4 to 13 fermions held together by gravity

N identical fermions move in the three-dimensional continuum at zero total momentum, with H = Σpᵢ²/2m + Σv(rᵢⱼ) over all pairs and v(r) = −1/r. Units are ħ = m = 1. They have two spin states. Bound the bottom E of the spectrum when these hold 2 + 2, 5 + 5 or 7 + 6 particles.

Bounds are rounded outwards (lower ones down, upper ones up), with each boson energy in the summary rounded up. Gaps come from the printed numbers.

Pairs. At zero total momentum H is the sum over pairs of ap² + v with a = 2/N (Hall–Post), so an even pair is above that operator's lowest even level, and an odd pair above its lowest odd one (0 if there is none). Even pairs outnumber odd ones by at most Σ(column − row) over the Young diagram whose columns are the spin populations.
Stars. H is also half the sum, over each choice of a central particle, of the others moving independently around it in ap² + v with a = 1/(N − 1) (Lévy-Leblond). They must fill its levels by Pauli's rule. Let Fₙ be the sum of the lowest n states; labels such as 1p count the levels within a partial wave. A spin state with n particles then contributes [(N − n)Fₙ + nFₙ₋₁]/2.
Upper bounds come from determinants of oscillator orbitals, the lowest being exp(−r²/2s), filled in the order x, y, z, xx, xy, xz, yy, …. With Q quanta, their internal kinetic energy is (Q + (3/2)(N − 1))/2s, and their potential energy is a sum of Talmi integrals Iₖ, the means of v in the densities r²ᵏ exp(−r²/2s). As v is concave in r², any tangent α + λr² lies above it, and that solvable problem bounds E from the same side (envelope theory).

N = 2 + 2. At a = 1/2 the even and odd levels are −1/2 and −1/8. The diagram gives 0, so at least 3 of the 6 pairs are odd, and E ≥ 3 × (−1/2) + 3 × (−1/8) ≥ −1.875. At a = 1/3 the lowest states are at or above −3/4 (1s) and −3/16 (2s), so E ≥ 2 F₂ + 2 F₁ = 2 × (−15/16) + 2 × (−3/4) ≥ −3.375. The determinant has Q = 2 and ⟨H⟩ = 3.25/s + (11/4)I₀ + (5/2)I₁ + (3/4)I₂. At s = 2.86, I₀, I₁, … ≈ −0.4718, −0.3145, −0.2516, so ⟨H⟩ ≈ 1.136 − 2.272 and E ≤ −1.136. The tangent at r = 4.7 has α ≈ −0.31915 and λ ≈ 0.0048159, so E ≤ 6α + 6.5√(8λ) ≤ −0.639.

N = 5 + 5. At a = 1/5 the even and odd levels are −5/4 and −5/16. The diagram gives −15, so at least 30 of the 45 pairs are odd, and E ≥ 15 × (−5/4) + 30 × (−5/16) ≥ −28.13. At a = 1/9 the lowest states are at or above −9/4 (1s) and −9/16 (2s, 1p ×3), so E ≥ 5 F₅ + 5 F₄ = 5 × (−9/2) + 5 × (−63/16) ≥ −42.19. The determinant has Q = 10 and ⟨H⟩ = 11.75/s + (689/64)I₀ + (429/16)I₁ + (23/32)I₂ + (81/16)I₃ + (105/64)I₄. At s = 0.847, I₀, I₁, … ≈ −0.86696, −0.57797, −0.46238, −0.39632, −0.35229, so ⟨H⟩ ≈ 13.872 − 27.747 and E ≤ −13.87. The tangent at r = 2.73 has α ≈ −0.5495 and λ ≈ 0.02457, so E ≤ 45α + 23.5√(20λ) ≤ −8.25.

N = 7 + 6. At a = 2/13 the even and odd levels are −13/8 and −13/32. The diagram gives −30, so at least 54 of the 78 pairs are odd, and E ≥ 24 × (−13/8) + 54 × (−13/32) ≥ −61.0. At a = 1/12 the lowest states are at or above −3 (1s), −3/4 (2s, 1p ×3) and −1/3 (3s, 2p ×3), so E ≥ 3 F₇ + 7 F₆ + 3 F₅ = 3 × (−20/3) + 7 × (−19/3) + 3 × (−6) ≥ −82.4. The determinant has Q = 16 and ⟨H⟩ = 17/s + (995/64)I₀ + (721/16)I₁ − (95/32)I₂ + (265/16)I₃ + (243/64)I₄. At s = 0.644, I₀, I₁, … ≈ −0.9943, −0.6628, −0.5303, −0.4545, −0.4040, so ⟨H⟩ ≈ 26.4 − 52.8 and E ≤ −26.4. The tangent at r = 2.47 has α ≈ −0.6073 and λ ≈ 0.03318, so E ≤ 78α + 34√(26λ) ≤ −15.7.

Summary. The first bound puts every pair in the even level. The gap is between the best lower bound and the upper one, relative to the size of the lower bound.
N | no Pauli rule | parity | stars | upper bound | gap
2 + 2 | −3.000 | −1.875 | −3.375 | −1.136 | 39% (parity)
5 + 5 | −56.25 | −28.13 | −42.19 | −13.87 | 51% (parity)
7 + 6 | −126.8 | −61.0 | −82.4 | −26.4 | 57% (parity)
Subtracting the energy of a Gaussian state of as many bosons proves that antisymmetry costs at least −1.875 + 2.546 = 0.671 for N = 4, −28.13 + 47.74 = 19.61 for N = 10 and −61.0 + 107.5 = 46.5 for N = 13.